A sum of squares for free fermions on an infinite sawtooth chain

The c are fermion operators, and n = c†c. The number of particles is free. H is the sum of h over all shifts of the site numbers by multiples of 2. Enclose the ground-state energy per cell, e₀, for
  (a) h = n₁ + n₂ + (2c†₁c₂ + c†₁c₃ + c†₂c₃ + h.c.)
  (b) h = −(c†₁c₂ + 3c†₁c₃ + 3c†₂c₃ + h.c.)

Bounds are rounded outwards (lower ones down, upper ones up). Percentages come from the rounded numbers as printed.

(a) The aim is to write the energy as a constant plus squares A†A, whose means cannot be negative. H is unchanged by complex conjugation and shifts. Average the ground state over the group that these generate, and write ≃ between operators that then have equal means. Then h ≃ n₁ + n₂ + 4c†₁c₂ + 2c†₁c₃ + 2c†₂c₃. Take
  A₁ = 9c₁ + 9c₂ + 5c₃ + c₄
    A₁†A₁ = 81n₁ + 81n₂ + 25n₃ + n₄ + (81c†₁c₂ + 45c†₁c₃ + 9c†₁c₄ + 45c†₂c₃ + 9c†₂c₄ + 5c†₃c₄ + h.c.) ≃ 106n₁ + 82n₂ + 172c†₁c₂ + 90c†₁c₃ + 18c†₁c₄ + 90c†₂c₃ + 18c†₂c₄
  A₂ = c†₁ + c†₂ − 3c†₃ + 2c†₄
    A₂†A₂ = 15 − n₁ − n₂ − 9n₃ − 4n₄ − (c†₁c₂ − 3c†₁c₃ + 2c†₁c₄ − 3c†₂c₃ + 2c†₂c₄ − 6c†₃c₄ + h.c.) ≃ 15 − 10n₁ − 5n₂ + 10c†₁c₂ + 6c†₁c₃ − 4c†₁c₄ + 6c†₂c₃ − 4c†₂c₄
Let W = 2A₁†A₁ + 9A₂†A₂, and compare it with the energy term by term:
operator | coefficient in W | in 120h
c†₁c₂ | 2·172 + 9·10 = 434 | 480
c†₁c₃ | 2·90 + 9·6 = 234 | 240
c†₂c₃ | 2·90 + 9·6 = 234 | 240
n₁ | 2·106 + 9·(−10) = 122 | 120
n₂ | 2·82 + 9·(−5) = 119 | 120
c†₁c₄ | 2·18 + 9·(−4) = 0 | 0
c†₂c₄ | 2·18 + 9·(−4) = 0 | 0
1 | 9·15 = 135 | 0
So 120h ≃ W − 135 − 2n₁ + n₂ + 46c†₁c₂ + 6c†₁c₃ + 6c†₂c₃. As ⟨W⟩ ≥ 0 and products of n's have means in [0, 1] and the other terms in [−½, ½], e₀ ≥ (−135 − 2 − 23 − 3 − 3)/120 = −83/60 ≥ −1.3834.

For an upper bound, take the state (unnormalized; a ket lists its sites' occupations, and its own creation operators stand in the order of those sites), repeated every four sites:
  |1100⟩ − 2|1010⟩ + 2|1001⟩ + 2|0110⟩ − 2|0101⟩ on sites 3, 4, 5 and 6, with ⟨c†₅c₆⟩ = ⟨c†₃c₄⟩ = −8/17, ⟨n₅⟩ = ⟨n₆⟩ = 8/17, ⟨c†₃c₅⟩ = ⟨c†₄c₅⟩ = −2/17, ⟨n₃⟩ = ⟨n₄⟩ = 9/17
The blocks are created one after another. Between two of them, hopping has mean 0, and densities are independent. For two cells, this gives 8·(−8/17) + 4·(−2/17) = −72/17 from the hopping and 2·(8/17) + 2·(9/17) = 2 from the site terms. So per cell ⟨h⟩ = −19/17 ≤ −1.1176.

Hence −1.3834 ≤ e₀ ≤ −1.1176, a gap of 13% of the energy that the trial state gains by hopping (2.118 per cell). A ring of 12 sites gives −1.261 (uncertified).

(b) Average as before. Then h ≃ −2c†₁c₂ − 6c†₁c₃ − 6c†₂c₃. Take
  A₁ = 5c₁ + 9c₂ − 12c₃ + 3c₄ + 4c₅
    A₁†A₁ = 25n₁ + 81n₂ + 144n₃ + 9n₄ + 16n₅ + (45c†₁c₂ − 60c†₁c₃ + 15c†₁c₄ + 20c†₁c₅ − 108c†₂c₃ + 27c†₂c₄ + 36c†₂c₅ − 36c†₃c₄ − 48c†₃c₅ + 12c†₄c₅ + h.c.) ≃ 185n₁ + 90n₂ + 18c†₁c₂ − 216c†₁c₃ + 30c†₁c₄ + 40c†₁c₅ − 192c†₂c₃ + 54c†₂c₄ + 72c†₂c₅
  A₂ = 5c†₁ + 9c†₂ + 12c†₃ + 3c†₄ + 4c†₅
    A₂†A₂ = 275 − 25n₁ − 81n₂ − 144n₃ − 9n₄ − 16n₅ − (45c†₁c₂ + 60c†₁c₃ + 15c†₁c₄ + 20c†₁c₅ + 108c†₂c₃ + 27c†₂c₄ + 36c†₂c₅ + 36c†₃c₄ + 48c†₃c₅ + 12c†₄c₅ + h.c.) ≃ 275 − 185n₁ − 90n₂ − 162c†₁c₂ − 216c†₁c₃ − 30c†₁c₄ − 40c†₁c₅ − 240c†₂c₃ − 54c†₂c₄ − 72c†₂c₅
Let W = A₁†A₁ + A₂†A₂:
operator | in W | in 72h
c†₁c₂ | 18 − 162 = −144 | −144
c†₁c₃ | −216 − 216 = −432 | −432
c†₂c₃ | −192 − 240 = −432 | −432
n₁ | 185 − 185 = 0 | 0
c†₁c₄ | 30 − 30 = 0 | 0
c†₁c₅ | 40 − 40 = 0 | 0
n₂ | 90 − 90 = 0 | 0
c†₂c₄ | 54 − 54 = 0 | 0
c†₂c₅ | 72 − 72 = 0 | 0
1 | 275 | 0
So 72h ≃ W − 275. As ⟨W⟩ ≥ 0, e₀ ≥ −275/72 ≥ −3.8195.

For an upper bound, take the state, repeated every four sites:
  4|1100⟩ + 6|1010⟩ + 7|1001⟩ + 6|0110⟩ + 5|0101⟩ − 2|0011⟩ on sites 2, 3, 4 and 5, with ⟨c†₂c₃⟩ = 71/166, ⟨c†₃c₄⟩ = 7/83, ⟨c†₃c₅⟩ = 20/83, ⟨c†₄c₅⟩ = 36/83
For two cells, this gives −6·(71/166) − 2·(7/83) − 6·(20/83) − 6·(36/83) = −563/83 from the hopping. So per cell ⟨h⟩ = −563/166 ≤ −3.3915.

Hence −3.8195 ≤ e₀ ≤ −3.3915, a gap of 13% of the energy that the trial state gains by hopping (3.392 per cell). A ring of 12 sites gives −3.750.